Bounds on the magnetization of the Hubbard model with correlated hopping on the chain of corner-sharing tetrahedra at n = 1

Spin-½ electrons move on an infinite one-dimensional lattice with sites A, B and C in each cell. Each cell's bonds, with the far end's cell offset in brackets, are of three types:
  α: A–B, A–C, B–A(1), C–A(1)
  β: B–C
  γ: A–A(1)
Coordination numbers are 6 for A, and 3 for B and C.

  H = Σ_bonds [−t T_ij + κ(X_ij + X_ji)] + Σ_sites U d_i,

with T_ij = Σ_σ (c†_iσ c_jσ + h.c.), n_i = n_i↑ + n_i↓, d_i = n_i↑ n_i↓ and X_ij = Σ_σ (c†_iσ c_jσ + h.c.) n_i,−σ. Here t = 1, κ = 0.8 and U = 12. There is n = 1 electron per site. Let m be twice the total Sᶻ per site, and e(m) the lowest energy per site at that m. How large can m be in a ground state, with and without a field term −b m?

Bounds are rounded outwards (lower ones down, upper ones up), the lines' intercepts down and trial values Φ up; a tiny safety margin can shift even round values. Percentages come from the printed numbers, and the percentage of saturation is rounded up.

Lower bounds come from Anderson's argument. In a symmetry-averaged state equivalent terms have equal means, so one cell of H − μ Σ n_i − 2bSᶻ has the same mean as any cluster operator h with the same total coefficient for each type of term. That mean is at least the lowest level of h over all particle numbers. The equivalent sites are B ~ C. The coefficients are optimized on the sites A0 B0 C0 A1, and then on A0 B0 C0 A1 B1 C1 A2 B2, in 35 s a point. Sites are named by position, so B1 is site B of cell 1. Upper bounds are from matrix-product states of bond dimension up to 56. The gap between the two is given relative to the energy 0.0105 that the lowest trial state gains over uncorrelated sites, filled at random so as to minimize just the on-site terms. These have energy 0.

At m = 1/9, with sites numbered from 1 as listed, the coefficients on four sites, at μ = 5.216 and b = 0.006, round to
  h = −4(T_12 + T_13 + T_24 + T_34)/4 − T_23 − T_14 + 3.2(X_12 + X_13 + X_42 + X_43)/4 + 3.2(X_21 + X_24 + X_31 + X_34)/4 + 1.6(X_23 + X_32)/2 + 1.6(X_14 + X_41)/2 + 12(d_1 + d_4)/2 + 24(d_2 + d_3)/2 − 5.216(n_1 + n_4)/2 − 10.432(n_2 + n_3)/2 − 0.012(Sᶻ_1 + Sᶻ_4)/2 − 0.024(Sᶻ_2 + Sᶻ_3)/2.
With 0, 1, 2, … electrons the lowest levels are about 0.00, −7.30, −12.44, −14.66, −15.697, −13.13, −9.45, −3.07, 4.70. The proved minimum gives e ≥ [−15.6966 + 5.216 × 3 + 0.006 × 1/3]/3 ≥ −0.0156.

At m = 7/9, the coefficients on four sites, at μ = 3.476 and b = 0.037, round to
  h = −4(T_12 + T_13 + T_24 + T_34)/4 − T_23 − T_14 + 3.2(X_12 + X_13 + X_42 + X_43)/4 + 3.2(X_21 + X_24 + X_31 + X_34)/4 + 1.6(X_23 + X_32)/2 + 1.6(X_14 + X_41)/2 + 12(d_1 + d_4)/2 + 24(d_2 + d_3)/2 − 3.476(n_1 + n_4)/2 − 6.952(n_2 + n_3)/2 − 0.074(Sᶻ_1 + Sᶻ_4)/2 − 0.148(Sᶻ_2 + Sᶻ_3)/2.
The levels are about 0.00, −5.82, −9.50, −10.45, −10.539, −7.04, −2.36, 5.67, 15.14. The proved minimum gives e ≥ [−10.5391 + 3.476 × 3 + 0.037 × 7/3]/3 ≥ −0.0083.

The table's other lower bounds, including all those on 8 sites, come from separate certificates that are not shown. Unless stated otherwise, what follows uses the better lower bound in each row. Full polarization is m = 1. Each certificate holds at every m, as a line of slope b below e(m).
m | lower bound, 4 sites | lower bound, 8 sites | upper bound | gap | the better bound's line
0 | −0.0162 | −0.0111 | −0.0105 | 5.7% | −0.0111
1/9 | −0.0156 | −0.0109 | −0.0104 | 4.8% | −0.0112 + 0.002m
1/3 | −0.0142 | −0.0103 | −0.0099 | 3.8% | −0.0113 + 0.003m
5/9 | −0.0129 | −0.0088 | −0.0081 | 6.7% | −0.0138 + 0.009m
2/3 | −0.0124 | −0.0076 | −0.0069 | 6.7% | −0.017 + 0.014m
7/9 | −0.0083 | −0.0056 | −0.0050 | 5.7% | −0.0243 + 0.024m
The fully polarized state is a single product state, with e(1) = 0 exactly.

Without a field, no line may lie above a trial energy at the ground state's m. Here the state with m = 0 reaches −0.0105, so m ≤ (−0.0105 + 0.0113)/0.003 ≤ 0.27. That is 27% of saturation at most. By convexity and spin reversal e(0) is the minimum, so full polarization costs at least 0.0000 + 0.0105 = 0.0105 and at most 0.0000 + 0.0111 = 0.0111 per site. To beat the state with m = 7/9, saturation needs b ≥ (0.0000 + 0.0050)/(2/9) ≥ 0.022.

In a field, m minimizes e − bm. A line a + sm and a trial value Φ of e − bm then require a + (s − b)m ≤ Φ.
  At b = 0.02 the state with m = 7/9 reaches −0.0205, so m ≥ (−0.0205 + 0.0138)/(0.009 − 0.02) ≥ 0.60 and m ≤ (−0.0205 + 0.0243)/(0.024 − 0.02) ≤ 0.95.

Convexity also brackets the field that holds a given m between chords (lower limits under 0.01 are left out):
  m = 1/9: b ≤ (−0.0099 + 0.0109)/(2/9) ≤ 0.01
  m = 1/3: b ≤ (−0.0081 + 0.0103)/(2/9) ≤ 0.01
  m = 5/9: b ≤ (−0.0069 + 0.0088)/(1/9) ≤ 0.02
  m = 2/3: b ≤ (0.0000 + 0.0076)/(1/3) ≤ 0.03
  m = 7/9: b ≥ (−0.0056 + 0.0069)/(1/9) ≥ 0.01 and b ≤ (0.0000 + 0.0056)/(2/9) ≤ 0.03